A parabolic quantum dot with Dresselhaus coupling in a magnetic field

An electron in the continuum plane has H = ½π² + 18r² + 1.25(σ_xπ_x − σ_yπ_y) − 0.1σ_z, with π = p + 1.75(−y, x) for a field B = 3.5, Pauli matrices σ and ħ = m = e = 1. Enclose E, the lowest level with J = L_z − σ_z/2 = 1/2.

Bounds, including intermediate ones, are rounded outwards (lower ones down, upper ones up). Relative gaps and percentages come from the printed numbers.

The Fock–Darwin frequencies are Ω = √(36 + 3.0625) = 6.25 and Ω ± B/2 = 8 and 4.5. With n₊ and n₋ circular quanta, L_z = n₊ − n₋ and the energy is 6.25 + 8n₊ + 4.5n₋ − 0.1σ_z. The coupling raises n₊ while turning ↓ to ↑, with the squared element (1.25·8)²(n₊ + 1)/6.25 = 16(n₊ + 1), and raises n₋ while turning ↑ to ↓, with 5.0625(n₋ + 1). The sector is a chain with energies aᵢ and bonds bᵢ from i to i + 1:
i | n₊, n₋, spin | aᵢ | bᵢ²
0 | 0, 0, ↓ | 6.35 | 16
1 | 1, 0, ↑ | 14.15 | 5.0625
2 | 1, 1, ↓ | 18.85 | 32
3 | 2, 1, ↑ | 26.65 | 81/8
4 | 2, 2, ↓ | 31.35 | 48
5 | 3, 2, ↑ | 39.15 | 15.1875
6 | 3, 3, ↓ | 43.85 | 64
7 | 4, 3, ↑ | 51.65 | 20.25

Read as a gauge field, the coupling costs 1.5625, and the diamagnetic inequality gives H ≥ 6 − 1.5625 − 0.1 = 4.3375. Completing a square on each mode instead leaves 6.25 + 0.1 − 2 for ↓ and 6.25 − 0.1 − 1.125 for ↑, so H ≥ 4.35.

Cutting the chain gives upper bounds. For lower bounds, Cauchy–Schwarz trades each bond b of the tail for shifts −w and −b²/w of its two sites. If the tail then stays above ε, there are at most as many levels below ε as negative pivots dᵢ = aᵢ − ε − bᵢ²/dᵢ₊₁.

Keep 3 sites, with w alternating between 1.5 and 0.41 from b₂ on. Site 3 becomes 26.65 − 0.41 − 32/1.5 ≥ 4.9066, and site 4 becomes 31.35 − 1.5 − (81/8)/0.41 ≥ 5.1548. Every two sites these rise by 1.8 and 0.15. At ε = 4.6016:
  d₂ = 14.2484 − 1.5 ≈ 12.7484
  d₁ = 9.5484 − 5.0625/12.7484 ≈ 9.15129
  d₀ = 1.7484 − 16/9.15129 ≈ 0.000013
With no negative pivots, E ≥ 4.6016. The plain cut at ε = 4.6083 has
  d₂ = 14.2417
  d₁ = 9.5417 − 5.0625/14.2417 ≈ 9.18623
  d₀ = 1.7417 − 16/9.18623 ≈ −0.000037
With one negative pivot, E ≤ 4.6083.

Keep 6 sites, with w alternating between 0.41 and 1.4 from b₅ on. Site 6 becomes 43.85 − 1.4 − 15.1875/0.41 ≥ 5.407317073, and site 7 becomes 51.65 − 0.41 − 64/1.4 ≥ 5.525714285. Every two sites these rise by 0.15 and 1.1. At ε = 4.601719219:
  d₅ = 34.548280781 − 0.41 ≈ 34.138
  d₄ = 26.748280781 − 48/34.138 ≈ 25.3422
  d₃ = 22.048280781 − (81/8)/25.3422 ≈ 21.64875
  d₂ = 14.248280781 − 32/21.64875 ≈ 12.7701354
  d₁ = 9.548280781 − 5.0625/12.7701354 ≈ 9.1518480227
  d₀ = 1.748280781 − 16/9.1518480227 ≈ 0.00000000095
With no negative pivots, E ≥ 4.601719219. The plain cut at ε = 4.601719309 has
  d₅ = 34.548280691
  d₄ = 26.748280691 − 48/34.5482807 ≈ 25.35892067
  d₃ = 22.048280691 − (81/8)/25.35892067 ≈ 21.649012909
  d₂ = 14.248280691 − 32/21.649012909 ≈ 12.7701532524
  d₁ = 9.548280691 − 5.0625/12.7701532524 ≈ 9.15184848694
  d₀ = 1.748280691 − 16/9.15184848694 ≈ −0.00000000036
With one negative pivot, E ≤ 4.601719309.

In exact arithmetic, with gaps relative to the oscillator energy 6.25:
sites | first w | lower | upper | relative gap | seconds
1 | 1.8 | 4.5 | 6.4 | 0.30 | 0.03
2 | 0.41 | 4.599 | 4.664 | 0.010 | 0.04
3 | 1.5 | 4.6016 | 4.6083 | 0.0011 | 0.04
4 | 0.41 | 4.60171 | 4.60186 | 2.4e-5 | 0.04
5 | 1.5 | 4.6017187 | 4.6017264 | 1.2e-6 | 0.04
6 | 0.41 | 4.601719219 | 4.601719309 | 1.4e-8 | 0.04

The eigenstate's weights on sites 0 to 5 are about 0.83516, 0.15954, 0.00495, 3.4e-4, 5.3e-6 and 2.2e-7 (uncertified). They give ⟨σ_z⟩ ≈ −0.680. Second-order perturbation theory from site 0 gives 6.35 − 16/7.8 ≈ 4.299, which is below the best lower bound by 4.8% of 6.25.

The lowest level at six values of J:
J | without the coupling | lower | upper
3/2 | 14.35 | 11.29598 | 11.29599
1/2 | 6.35 | 4.60171 | 4.60172
−1/2 | 6.15 | 5.04382 | 5.04383
−3/2 | 10.65 | 8.77297 | 8.77298
−5/2 | 15.15 | 12.64270 | 12.64271
−7/2 | 19.65 | 16.59560 | 16.59561
Of these, J = 1/2 is the lowest. Any other J has n₊ ≥ 2 or n₋ ≥ 4, so its quanta carry at least 16. Completing squares with a share 0.35 of that energy absorbs the coupling, and leaves at least 6.25 + 0.65·16 + min(0.1 − 2/0.35, −0.1 − 1.125/0.35) ≥ 11.035, so J = 1/2 is the ground state.